Zero-range trimers of one atom each of ¹⁷⁴Yb, ⁸⁷Rb and ⁴¹K

One atom each of ¹⁷⁴Yb, ⁸⁷Rb and ⁴¹K are at rest in the continuum, with orbital angular momentum L = 0. Units are such that ħ²/2m = 41/174, 41/87 and 1. The ¹⁷⁴Yb–⁸⁷Rb, ¹⁷⁴Yb–⁴¹K and ⁸⁷Rb–⁴¹K pairs have zero-range s-wave forces, which act only while the third particle's wave number q is below Λ = 1. The scattering length is a₁ = −20, −200, −3000, ∞, 5000, 300 or 10 for the first, with a₂ = 200 and a₃ = ∞. Enclose the trimers' energies E = −B.

Bounds and ranges are rounded outwards (lower ends down, upper ends up), with λ and each entry of Schur's maximum rounded up. Percentage excesses come from the printed bounds.

Counting levels. Below the dimer threshold, the number of levels under −B equals the number of eigenvalues above 1 of the Skorniakov–Ter-Martirosian kernel K(q, q′) on 0 < q < Λ (Birman–Schwinger). With k = ħ²/2m, a pair ij and its spectator l have kinetic energy κp² + νq², where κ = kᵢ + kⱼ and ν = kₗ + kᵢkⱼ/κ, and d(q) is the pair's inverse scattering amplitude. Passing a particle k from a pair κ to a pair κ′ contributes w/(π sin φ) times the Legendre function Q₀(z) = artanh(1/z), where sin φ = k/√(κκ′) and w counts the exchanges:
¹⁷⁴Yb–⁸⁷Rb has κ = 41/58 and ν ≈ 1.157, so d₁(q) = √(1.637q² + (58/41)B) − 1/a₁;
¹⁷⁴Yb–⁴¹K has κ = 215/174 and ν ≈ 0.6620, so d₂(q) = √(0.5357q² + 0.8093B) − 1/a₂;
⁸⁷Rb–⁴¹K has κ = 128/87 and ν ≈ 0.5559, so d₃(q) = √(0.3779q² + (87/128)B) − 1/a₃;
w = 1 and sin φ ≈ 0.2521 give K₁₂ ≈ 1.263 Q₀[((215/174)q² + (41/58)q′² + B)/((41/87)qq′)]/√(d₁(q) d₂(q′));
w = 1 and sin φ ≈ 0.4621 give K₁₃ ≈ 0.6888 Q₀[((128/87)q² + (41/58)q′² + B)/((82/87)qq′)]/√(d₁(q) d₃(q′));
w = 1 and sin φ ≈ 0.7417 give K₂₃ ≈ 0.4292 Q₀[((128/87)q² + (215/174)q′² + B)/(2qq′)]/√(d₂(q) d₃(q′)).
K is symmetric, and its other blocks vanish. These decimals are rounded, and everything is calculated from the unrounded κ, ν and sin φ.

Scale invariance. At B = 1/a = 0 and without the cut-off, each block multiplies q^(is − 1/2) by 2w sinh(φs)/[s sin 2φ cosh(πs/2)], with q measured in units of √κ. At s = 0 these form the matrix [0, 1.0447, 1.1722; 1.0447, 0, 1.6796; 1.1722, 1.6796, 0], whose top eigenvalue is at most λ = 2.619. It falls to 1 at s₀ ∈ [1.08479, 1.08480], so when every a is infinite there is an Efimov tower, with energy ratios tending to exp(2π/s₀) ≈ 327.7. Since Q₀ is positive and falls as B grows, Schur's test rules out levels below −B if d(q) ≥ λq√(ν/κ) for all q < Λ. Take a₁ = −20, where the threshold is at B ≈ 3.089×10⁻⁵. The worst q is Λ, so B ≤ max of κ(λΛ√(ν/κ) + 1/a)² − νΛ², that is of 6.55, 3.91 and 3.26.

Sharper tests. A trace of K² or K⁴ below 1 also excludes levels. For two-sided bounds, K is interpolated at n Gauss points on each of about 6 panels (more at shallower depths). Analyticity bounds the error in the Hilbert–Schmidt norm by a δ ∝ 3⁻ⁿ, and no eigenvalue moves by more. For the lowest level:
test | B ≥ | B ≤ | its excess over the best lower bound | time
Schur's test | – | 6.55 | 15848% | <0.01 s
tr K² < 1 | – | 0.0897 | 118% | 0.1 s
tr K⁴ < 1 | – | 0.0493 | 20% | 0.1 s
n = 7, δ ≈ 0.097 | 0.024 | 0.067 | 63% | 0.2 s
n = 10, δ ≈ 0.0036 | 0.0403 | 0.0419 | 2.0% | 0.2 s
n = 14, δ ≈ 4.4×10⁻⁵ | 0.041062 | 0.041081 | 0.023% | 0.3 s
n = 19, δ ≈ 1.8×10⁻⁷ | 0.04107138 | 0.04107155 | 0.00041% | 0.3 s
At that level K's largest eigenvalues in size are about 1.000, −0.666, −0.336, 0.194 and −0.140; all but the 1 are slack in the traces. The leading eigenvector is 25% ¹⁷⁴Yb–⁸⁷Rb, 37% ¹⁷⁴Yb–⁴¹K and 38% ⁸⁷Rb–⁴¹K. As the depth below threshold shrinks, the three highest eigenvalues rise (uncertified; the trace runs over all, unrounded):
depth | first | second | third | tr K²
4 | 0.0445 | 0.00023 | 2.4×10⁻⁶ | 0.003073
0.4 | 0.3867 | 0.0241 | 0.00211 | 0.2326
0.04 | 1.006 | 0.1965 | 0.0418 | 1.641
0.004 | 1.472 | 0.4961 | 0.1627 | 3.840
0.0004 | 1.745 | 0.7960 | 0.3375 | 6.083
4×10⁻⁶ | 1.979 | 1.198 | 0.6341 | 9.794
4×10⁻⁸ | 2.027 | 1.288 | 0.6955 | 10.82

The spectrum, with n = 19 (14 for the last column) and up to five levels. Depths are measured from the threshold.
a₁ | threshold B | depths of the levels | any other is shallower than
−20 | 3.089×10⁻⁵ | [0.04104, 0.04105]; [6.204×10⁻⁵, 6.205×10⁻⁵] | 3×10⁻⁹
−200 | 3.089×10⁻⁵ | [0.04447, 0.04448]; [0.0001361, 0.0001362] | 3×10⁻⁹
−3000 | 3.089×10⁻⁵ | [0.04486, 0.04487]; [0.0001548, 0.0001549] | 3×10⁻⁹
∞ | 3.089×10⁻⁵ | [0.04489, 0.04490]; [0.0001563, 0.0001564] | 3×10⁻⁹
5000 | 3.089×10⁻⁵ | [0.04490, 0.04491]; [0.0001572, 0.0001573] | 3×10⁻⁹
300 | 3.089×10⁻⁵ | [0.04517, 0.04518]; [0.0001730, 0.0001731] | 3×10⁻⁹
10 | 0.007069 | [0.04773, 0.04774] | 7×10⁻⁷